Casimir bounds for Mn₁₀ as a 10-site fragment of the honeycomb lattice

All 10 sites are Mn³⁺ (s = 2). H = Σ J Sᵢ·Sⱼ over 9 bonds (model values, cm⁻¹):
J = 12 on 1–2, 2–4, 3–4, 3–5, 4–6, 5–8, 6–7, 7–9, 9–10
Bound E₀, the lowest of its 9,765,625 energies, by splitting H into solvable pieces.

Bounds are rounded outwards (lower ones down, upper ones up). Gaps, the slack and its shares come from the printed numbers.

If H is a sum of pieces, E₀ is at least the sum of their lowest eigenvalues. S(A) sums the spins on the sites A, so S(A)² = Σ s(s+1) + 2Σ Sᵢ·Sⱼ. Two such spins of sizes a and b, coupled to c (written a ⊗ b → c), have S(A)·S(B) = [c(c+1) − a(a+1) − b(b+1)]/2.

Minimizing each bond, E₀ ≥ −9×12×2×(2 + 1) = −648. That would need S₄·S(2,3,6) = −3×6 = −18, below its minimum −14.

A star is a site with some of its neighbours. A linear program shares the couplings among stars:
  12 S₂·S(1,4) ≥ −12×2×(4 + 1) = −120
  12 S₅·S(3,8) ≥ −12×2×(4 + 1) = −120
  12 S₆·S(4,7) ≥ −12×2×(4 + 1) = −120
  12 S₉·S(7,10) ≥ −12×2×(4 + 1) = −120
  12 S₃·S₄ ≥ −12×2×(2 + 1) = −72
So E₀ ≥ −120 − 120 − 120 − 120 − 72 = −552.

Any state's mean energy bounds E₀ from above. A collinear state with 2, 3, 6, 8, 9 down satisfies every bond and gives −9×48 = −432. In a coupled state Sᵢ acts as gᵢS(A) (projection theorem), with g = 1 at first. Joining A to B adds the energy K times the product S(A)·S(B), where K = Σ J gᵢgⱼ over the bonds between them:
  Align S(1,4) to 4: g = 1/2.
  Align S(3,8) to 4: g = 1/2.
  Align S(7,10) to 4: g = 1/2.
  S(7,10) with S₉, 4 ⊗ 2 → 2: product (6 − 20 − 6)/2 = −10, K = 2×12×(1/2) = 12, energy −120; g scales by (20 − 10)/6 = 5/3 and −2/3.
  S(1,4) with S₂, 4 ⊗ 2 → 2: product (6 − 20 − 6)/2 = −10, K = 2×12×(1/2) = 12, energy −120; g scales by (20 − 10)/6 = 5/3 and −2/3.
  S(1,2,4) with S(7,9,10), 2 ⊗ 2 → 4: product (20 − 6 − 6)/2 = 4, K = 0, energy 0; g scales by 1/2 and 1/2.
  S(3,8) with S₅, 4 ⊗ 2 → 2: product (6 − 20 − 6)/2 = −10, K = 2×12×(1/2) = 12, energy −120; g scales by (20 − 10)/6 = 5/3 and −2/3.
  S(3,5,8) with S₆, 2 ⊗ 2 → 4: product (20 − 6 − 6)/2 = 4, K = 0, energy 0; g scales by 1/2 and 1/2.
  S(1,2,4,7,9,10) with S(3,5,6,8), 4 ⊗ 4 → 0: product (0 − 20 − 20)/2 = −20, K = 12×(5/12)×(5/12) + 2×12×(5/12)×(1/2) = 85/12, energy −425/3.
So E₀ ≤ −3×120 − 425/3 = −1505/3, with S = 0.

method | certified E₀ | relative gap to −519.25
9 bonds | ≥ −648.00 | 25%
+ 10 stars | ≥ −552.00 | 6.3%
+ mixtures of S(A)², S(B)², S(A)·S(B) (5 s) | ≥ −552.00 | 6.3%
SDP, ⟨O†O⟩ ≥ 0 for O linear in the spins (45 moments, <0.1 s) | ≥ −648.01 | 25%
SDP, O quadratic (1080 moments, 1 s) | ≥ −520.85 | 0.31%
collinear | ≤ −432.00 | 17%
coupled | ≤ −501.66 | 3.4%
matrix-product state (80 multiplets kept, S = 0, 1 s) | ≤ −519.25 | 0

Uncertified ⟨Sᵢ·Sⱼ⟩ in the matrix-product state (coupled state in brackets): −5.34 (−5.00) on 1–2, −4.32 (−5.00) on 2–4, −4.59 (−3.47) on 3–4, −4.64 (−5.00) on 3–5, −4.43 (−4.17) on 4–6, −5.22 (−5.00) on 5–8, −4.92 (−4.17) on 6–7, −4.58 (−5.00) on 7–9, −5.25 (−5.00) on 9–10. The last split's slack, −519.25 + 552 = 32.75, divides among its pieces by how far their means in that state (from unrounded correlations) exceed their minima:
piece | mean | minimum | share
12 S₃·S₄ | −55 | −72 | 52%
12 S₆·S(4,7) | −112.1 | −120 | 24%
12 S₂·S(1,4) | −115.9 | −120 | 13%
12 S₉·S(7,10) | −118.0 | −120 | 6%
12 S₅·S(3,8) | −118.2 | −120 | 5%